Classical spins with compass and Kitaev terms on the square lattice, with J₁, K₁, J₂ and K₂

The infinite square lattice consists of the integer points (x, y), with metric R² = x² + y². Each site has a classical unit vector S in three dimensions, and each pair of class 1 has the energy J₁ S·S′ + K₁(n·S)(n·S′) and each pair of class 2 has the energy J₂ S·S′ + K₂ S_γS′_γ. For the separation (x, y) from S to S′, n is the shortest integer vector along (x, y, 0), and γ is the axis on which n vanishes.

class | R² | example | pairs per site
1 | 1 | (0,0) to (1,0) | 2
2 | 2 | (0,0) to (1,1) | 2

Bound the ground-state energy per site, E₀, for (J₁, K₁, J₂, K₂) = (−3, −4, −2, 2), (6, 4, 3, −3), (−1, −4, 3, −1) and (5, −6, 3, −3).

Lower bounds given as decimals are rounded down. Gaps come from the printed bounds.

The Luttinger–Tisza method relaxes |S| = 1 on every site to ⟨|S|²⟩ = 1 on average. The energy is then a quadratic form in Fourier modes, so E₀ ≥ min λ(k), where λ is the lowest eigenvalue of Λ = ½ Σ M e^(ik·r), summed over the separations r, with M the matrix of a bond S·MS′. Here k·r = ux + vy. The nonzero upper entries are
Λ(x,x) = J₁(cos u + cos v) + K₁ cos u + 2J₂ cos u cos v
Λ(y,y) = J₁(cos u + cos v) + K₁ cos v + 2J₂ cos u cos v
Λ(z,z) = J₁(cos u + cos v) + 2J₂ cos u cos v + 2K₂ cos u cos v

Symmetric points of the zone, with some exact eigenvalues, are:
k₁ = (0°, 0°): 2J₁ + K₁ + 2J₂ (×2), 2J₁ + 2J₂ + 2K₂
k₂ = (180°, 0°): −2J₂ − 2K₂, −K₁ − 2J₂, K₁ − 2J₂
k₃ = (180°, 180°): 2J₂ − 2J₁ − K₁ (×2), 2J₂ + 2K₂ − 2J₁

For (−3, −4, −2, 2), the largest singular value of M is 7 in class 1 and 2 in class 2, so term by term E₀ ≥ −2·7 − 2·2 = −18.
In floating point, λ = −14, 0, 6 at the symmetric points. The least found is −14, at k₁. A grid of N steps along each reciprocal period misses at most B(2π/N)²/8, where B sums bounds on Λ's second derivatives in those phases. With B = 22, the grids N = 8, 64, 8192 (refined only where needed, in interval arithmetic) each have the least λ = −14, and so prove E₀ ≥ −15.7, −14.027, −14.0001.
Parallel spins along (1,0,0) have energies per site, coupling by coupling, of (−6, −4, −4, 0) and E = −14. So −14.0001 ≤ E₀ ≤ −14. Relative to the size of the upper bound, the gaps were 29% (terms) and 0.00071% (Luttinger–Tisza, all from the grid and rounding).

For (6, 4, 3, −3), the largest singular value of M is 10 in class 1 and 3 in class 2, so term by term E₀ ≥ −2·10 − 2·3 = −26.
Here λ = 12, −10, −12 at the symmetric points. The least found is −12, at k₃. With B = 32, the grids N = 8, 64, 8192 each have the least λ = −12, and so prove E₀ ≥ −14.5, −12.039, −12.0001.
Collinear spins with periods (1,1), (1,−1), pointing along [0,0,1] at (0,0); [0,0,−1] at (1,0), have energies (−12, 0, 6, −6) and E = −12. So −12.0001 ≤ E₀ ≤ −12. The gaps were 117% (terms) and 0.00083% (Luttinger–Tisza, all from the grid and rounding).

For (−1, −4, 3, −1), the largest singular value of M is 5 in class 1 and 3 in class 2, so term by term E₀ ≥ −2·5 − 2·3 = −16.
Here λ = 0, −10, 6 at the symmetric points. The least found is −10, at k₂. With B = 22, the grids N = 8, 64, 8192 each have the least λ = −10, and so prove E₀ ≥ −11.7, −10.027, −10.0001.
Collinear spins with periods (1,0), (0,2), pointing along [−1,0,0] at (0,0); [1,0,0] at (0,1), have energies (0, −4, −6, 0) and E = −10. So −10.0001 ≤ E₀ ≤ −10. The gaps were 60% (terms) and 0.0010% (Luttinger–Tisza, all from the grid and rounding).

For (5, −6, 3, −3), the largest singular value of M is 5 in class 1 and 3 in class 2, so term by term E₀ ≥ −2·5 − 2·3 = −16.
Here λ = 10, −12, −10 at the symmetric points. The least found is −12, at k₂. With B = 22, the grids N = 8, 64, 8192 each have the least λ = −12, and so prove E₀ ≥ −13.7, −12.027, −12.0001.
Collinear spins with periods (1,0), (0,2), pointing along [−1,0,0] at (0,0); [1,0,0] at (0,1), have energies (0, −6, −6, 0) and E = −12. So −12.0001 ≤ E₀ ≤ −12. The gaps were 33% (terms) and 0.00083% (Luttinger–Tisza, all from the grid and rounding).